Bounds on the magnetization curve of the spin-1/2 Heisenberg antiferromagnet on the bilayer trellis lattice, J = (1, 1, 1, 1)

Spins 1/2 sit on the infinite bilayer trellis lattice. Its 2D cell has four sites (A1 to A4), and A1(1,0) is A1 shifted by (1,0) cells. Each cell's twelve bonds form four symmetry classes:
class 1, J₁ = 1: A1–A1(1,0), A2–A2(1,0), A3–A3(1,0), A4–A4(1,0) (in a layer, making chains)
class 2, J₂ = 1: A1–A2, A1–A2(1,0), A3–A4, A3–A4(−1,0) (in a layer, making chains)
class 3, J₃ = 1: A1–A2(0,1), A3–A4(0,−1) (in a layer, making dimers)
class 4, J₄ = 1: A1–A4, A2–A3 (rungs, making dimers)
H = Σ J Sᵢ·Sⱼ − h Σ Sᶻᵢ counts each bond once, with ħ = 1. Bound the ground-state energy per site e at every h ≥ 0, and the field h* at which all spins become polarized.

Decimal bounds and ranges are rounded outwards (lower ends down, upper ends up), the cone's coefficient of sin²θ up and its highest h down. Gaps and the trial energy's size come from the rounded bounds.

Let c₁, c₂, c₃, c₄ be the mean of ⟨S·S⟩ over each class, and m that of ⟨Sᶻ⟩. Then e = c₁ + c₂ + (1/2)c₃ + (1/2)c₄ − hm. A piece with total spin T has Tᶻ ≤ T, so any rising line under its levels, plotted against T, is an operator inequality in Tᶻ. Averaged over the piece's symmetry copies, it holds for these means in any state. S₁, S₂, … are a piece's spins as listed, and a sum of spins shares its letter with its quantum number.

The bond A1–A1(1,0) has levels −3/4, 1/4 at T = 0, 1, so c₁ ≥ max[−3/4, 2m − 3/4].
The bond A1–A2 likewise gives c₂ ≥ max[−3/4, 2m − 3/4].
The bond A1–A2(0,1) likewise gives c₃ ≥ max[−3/4, 2m − 3/4].
The bond A1–A4 likewise gives c₄ ≥ max[−3/4, 2m − 3/4].
(a) On the triangle {A1, A2, A2(1,0)}, T = S₁+S₂+S₃ gives S₁·S₂ + S₁·S₃ + S₂·S₃ = (1/2)T(T+1) − 9/8. Its lowest level for each T is −3/4, 3/4 at T = 1/2, 3/2, and Tᶻ averages to 3m. So
  c₁ + 2c₂ ≥ max[−3/4, (9/2)m − 3/2].
(b) On the square {A1, A3(0,1), A4, A2(0,1)} (opposite corners first), K = S₁+S₂, L = S₃+S₄ and T = K+L give K·L = (1/2)T(T+1) − (1/2)L(L+1) − (1/2)K(K+1). Its lowest level for each T is −2, −1, 1 at T = 0, 1, 2, and Tᶻ averages to 4m. So
  2c₃ + 2c₄ ≥ max[−2, 4m − 2, 8m − 3].
(c) On the 5-site piece {A1, A4, A2(0,1), A2, A1(−1,0)}, K = S₄+S₅, L = S₂+S₃+K and T = S₁+L give 2S₁·L + S₄·S₅ = T(T+1) − L(L+1) + (1/2)K(K+1) − 3/2. Its lowest level for each T is −11/4, −11/4, 9/4 at T = 1/2, 3/2, 5/2, and Tᶻ averages to 5m. So
  2c₁ + 3c₂ + 2c₃ + 2c₄ ≥ max[−11/4, 25m − 41/4].

Minimizing e under these, with c₁ ≤ 1/4, c₂ ≤ 1/4, c₃ ≤ 1/4, c₄ ≤ 1/4 and |m| ≤ 1/2, gives a broken line:
h | optimal c₁, c₂, c₃, c₄ | optimal m | e ≥
0 to 3/4 | −3/4, 0, 1/8, −3/4 | 0 | −17/16
3/4 to 2 | −9/20, −3/20, −1/4, −9/20 | 3/20 | −19/20 − (3/20)h
2 to 17/4 | −5/12, −1/6, −1/4, −5/12 | 1/6 | −11/12 − (1/6)h
17/4 to 21/4 | −1/4, −1/16, −1/4, −1/4 | 1/4 | −9/16 − (1/4)h
above 21/4 | 1/4, 1/4, 1/4, 1/4 | 1/2 | 3/4 − (1/2)h
As e is concave in h, and its slope is at least −1/2, only the corners need proof, each by a positive combination of the inequalities:
  h = 0: e = (3/8)c₁ + (1/8)(c₁ + 2c₂) + (1/4)(2c₁ + 3c₂ + 2c₃ + 2c₄) ≥ −9/32 − 3/32 − 11/16 = −17/16
  h = 3/4: e = (3/8)(c₁ − 2m) + (1/8)(c₁ + 2c₂) + (1/4)(2c₁ + 3c₂ + 2c₃ + 2c₄) ≥ −9/32 − 3/32 − 11/16 = −17/16
  h = 2: e = (1/2)(c₁ − 2m) + (1/2)(c₁ + 2c₂) + (1/2)(c₃ + c₄ − 2m) ≥ −3/8 − 3/8 − 1/2 = −5/4
  h = 17/4: e = (1/2)(c₁ − 2m) + (1/4)(2c₁ + 4c₂ − 9m) + (1/2)(c₃ + c₄ − 2m) ≥ −3/8 − 3/4 − 1/2 = −13/8
  h = 21/4: e = (1/2)(c₁ − 2m) + (1/2)(c₃ − 2m) + (1/2)(c₄ − 2m) + (1/4)(2c₁ + 4c₂ − 9m) ≥ −3/8 − 3/8 − 3/8 − 3/4 = −15/8

Trial states give upper bounds. In the cone state the spins have azimuth 0° at A1, 105° at A2, 285° at A3, 180° at A4, advancing by 150° and 75° per cell along the axes, and one polar angle θ. So e ≤ −0.5312 sin²θ + (3/4) cos²θ − (1/2)h cos θ, which is least at cos θ ≈ 0.1951 h, up to 1.
State 1 has all spins up: c₁ = 1/4, c₂ = 1/4, c₃ = 1/4, c₄ = 1/4 and m = 1/2, so e ≤ 3/4 − (1/2)h.

The pieces are added one at a time below. Gaps are relative to 0.531, the size of the trial energy at h = 0. The last column is what the inequalities allow once e is at most the trial energy, before that is rounded.
h | e ≥ from bonds | with (a) | with (b) | with (c) | e ≤ | gap | m over its saturated value
0 | −2.250 | −1.500 | −1.250 | −1.063 | −0.531 (cone) | 100% | ≤ 0.52
1 | −2.250 | −1.500 | −1.250 | −1.100 | −0.579 (cone) | 98% | ≤ 0.61
2 | −2.250 | −1.500 | −1.250 | −1.250 | −0.726 (cone) | 99% | ≤ 0.71
3 | −2.250 | −1.500 | −1.417 | −1.417 | −0.970 (cone) | 84% | ≤ 0.81
4 | −2.250 | −1.667 | −1.584 | −1.584 | −1.311 (cone) | 51% | 0.15 to 0.91
5 | −2.250 | −1.834 | −1.813 | −1.813 | −1.750 (cone) | 12% | 0.33 to 1.00

Above h = 21/4 the lower bound equals the polarized state's energy, so h* ≤ 21/4. The cone is lower than that state up to h = 5.124. So 5.124 ≤ h* ≤ 5.250.